Lowest energy at 6 flux quanta per cell in a rectangular lattice with plane group p2mg

A spinless charge in the infinite plane has H = (−i∇ − A)² + V, with

V = 0.05 C₁ − 0.05 C₂
C₁ = cos y
C₂ = sin x sin y

The coordinates are the phases bᵢ·r of the cell's reciprocal basis, so ∇² = ∂x² + 0.75∂y², with energies in units of ħ²b₁²/2m. Reciprocal vectors G = (h, j) have integer entries, and |G|² = h² + 0.75j². Lengths are in units of 1/b₁. The field B = curl A is uniform, and B times the cell's area is 2π × 6. Bound the bottom E₀ of the spectrum.

Bounds are rounded outwards (lower ones down, upper ones up) unless marked ≈, and the factors exp(−X/2) and √(1 − exp(−X)) below are rounded up. Percentages come from the printed numbers.

The cell's area is 4π²/√0.75, so B ≈ 0.82699334, and without V the Landau levels are (2n + 1)B. Term by term V ≥ −(0.05×1 + 0.05×1) = −0.1, and subdividing the cell proves V ≥ v = −0.0708. Hence E₀ ≥ B + v ≥ 0.7561. By the diamagnetic inequality, E₀ is also at least its value with no field, which plane waves put above −0.0021. To mix the two, let K = (−i∇ − A)² ≥ B and write H = 0.9K + (0.1K + V). The bracket is at least the bottom of −0.1∇² + V, which plane waves put above −0.0173. So E₀ ≥ 0.9B − 0.0173 ≥ 0.7269, which gains nothing.

Let P project on the lowest Landau level. It turns a wave exp(iG·r) into exp(−X/2) times a unitary, with X = |G|²/2B. These are the waves of V and V²:

wave | G² | sum of coefficients' sizes ≤ | X | exp(−X/2) ≤
C₁ | 0.75 | 1 | 0.45345 | 0.798
C₂ | 1.75 | 1 | 1.05805 | 0.590
C₃ = cos 2y | 3 | 1 | 1.814 | 0.404
C₄ = cos 2x | 4 | 1 | 2.42 | 0.299
C₅ = sin x sin 2y | 4 | 1 | 2.42 | 0.299
C₆ = cos 2x cos 2y | 7 | 1 | 4.23 | 0.121

So ‖PVP‖ ≤ 0.05×0.798 + 0.05×0.59 = 0.0694. Each wave leaks out of the level with amplitude √(1 − exp(−X)), so the squared coupling to higher levels is at most (0.05×0.604 + 0.05×0.809)² ≤ 0.00500. It's also at most ‖PV²P‖, and
V² = 0.001875 + 0.000625 C₃ − 0.000625 C₄ − 0.0025 C₅ + 0.000625 C₆
makes that at most 0.001875 + 0.000625×0.404 + 0.000625×0.299 + 0.0025×0.299 + 0.000625×0.121 ≤ 0.00314. The two blocks of H are at least B − 0.0694 ≥ 0.75759 and 3B + v ≥ 2.41018. The 2×2 matrix with that diagonal and squared coupling 0.00314 gives E₀ ≥ 0.7556, which is no improvement. From above, the level's Gaussian state damps each wave by exp(−X). Centred at (1/2, 5/6)π, where C₁ ≈ −0.8660 and C₂ ≈ 0.5000, it gives E₀ ≤ 0.7909.

The unitaries for (1, 0) and (0, 1) commute up to exp(±2πi × 1/6), so they reduce to 6×6 clock and shift matrices, times phases exp(iθ₁) and exp(iθ₂). Now let P keep N levels. At each θ, Ritz's method gives an upper bound. Any E < (2N + 1)B + v is a lower one if no eigenvalue falls below it on subtracting [PV²P − (PVP)²]/[(2N + 1)B + v − E] (Schur). The best state's energy is stationary in θ, so a grid of half-spacing δ misses it by at most ½Σ|V(G)|(|h| + |j|)²δ² ≈ 0.125δ², an allowance that the lower bounds include.

N | (2N + 1)B + v | E₀ ≥ | E₀ ≤ | width/(B − E₀) | allowance for θ | time
1 | 2.41 | 0.78183 | 0.78211 | 0.62% | 1.2×10⁻⁵ | 0.3 s
2 | 4.06 | 0.78194 | 0.78206 | 0.27% | 1.2×10⁻⁵ | 0.3 s
4 | 7.37 | 0.781955 | 0.781970 | 0.033% | 1.2×10⁻⁵ | 0.5 s

So 0.781955 ≤ E₀ ≤ 0.781970, and the lattice lowers the energy by between 0.045023 and 0.045039. The lowest level's upper bound alone finds 99.7% of the proved 0.045023. At other fields:

flux quanta | B | E₀ | B − E₀
0 | 0 | [−0.0021, −0.0020] | [0.0020, 0.0021]
3 | 0.413497 | [0.3789, 0.3790] | [0.0344, 0.0346]
6 | 0.82699334 | [0.781955, 0.781970] | [0.045023, 0.045039]
12 | 1.65399 | [1.6012, 1.6013] | [0.0526, 0.0528]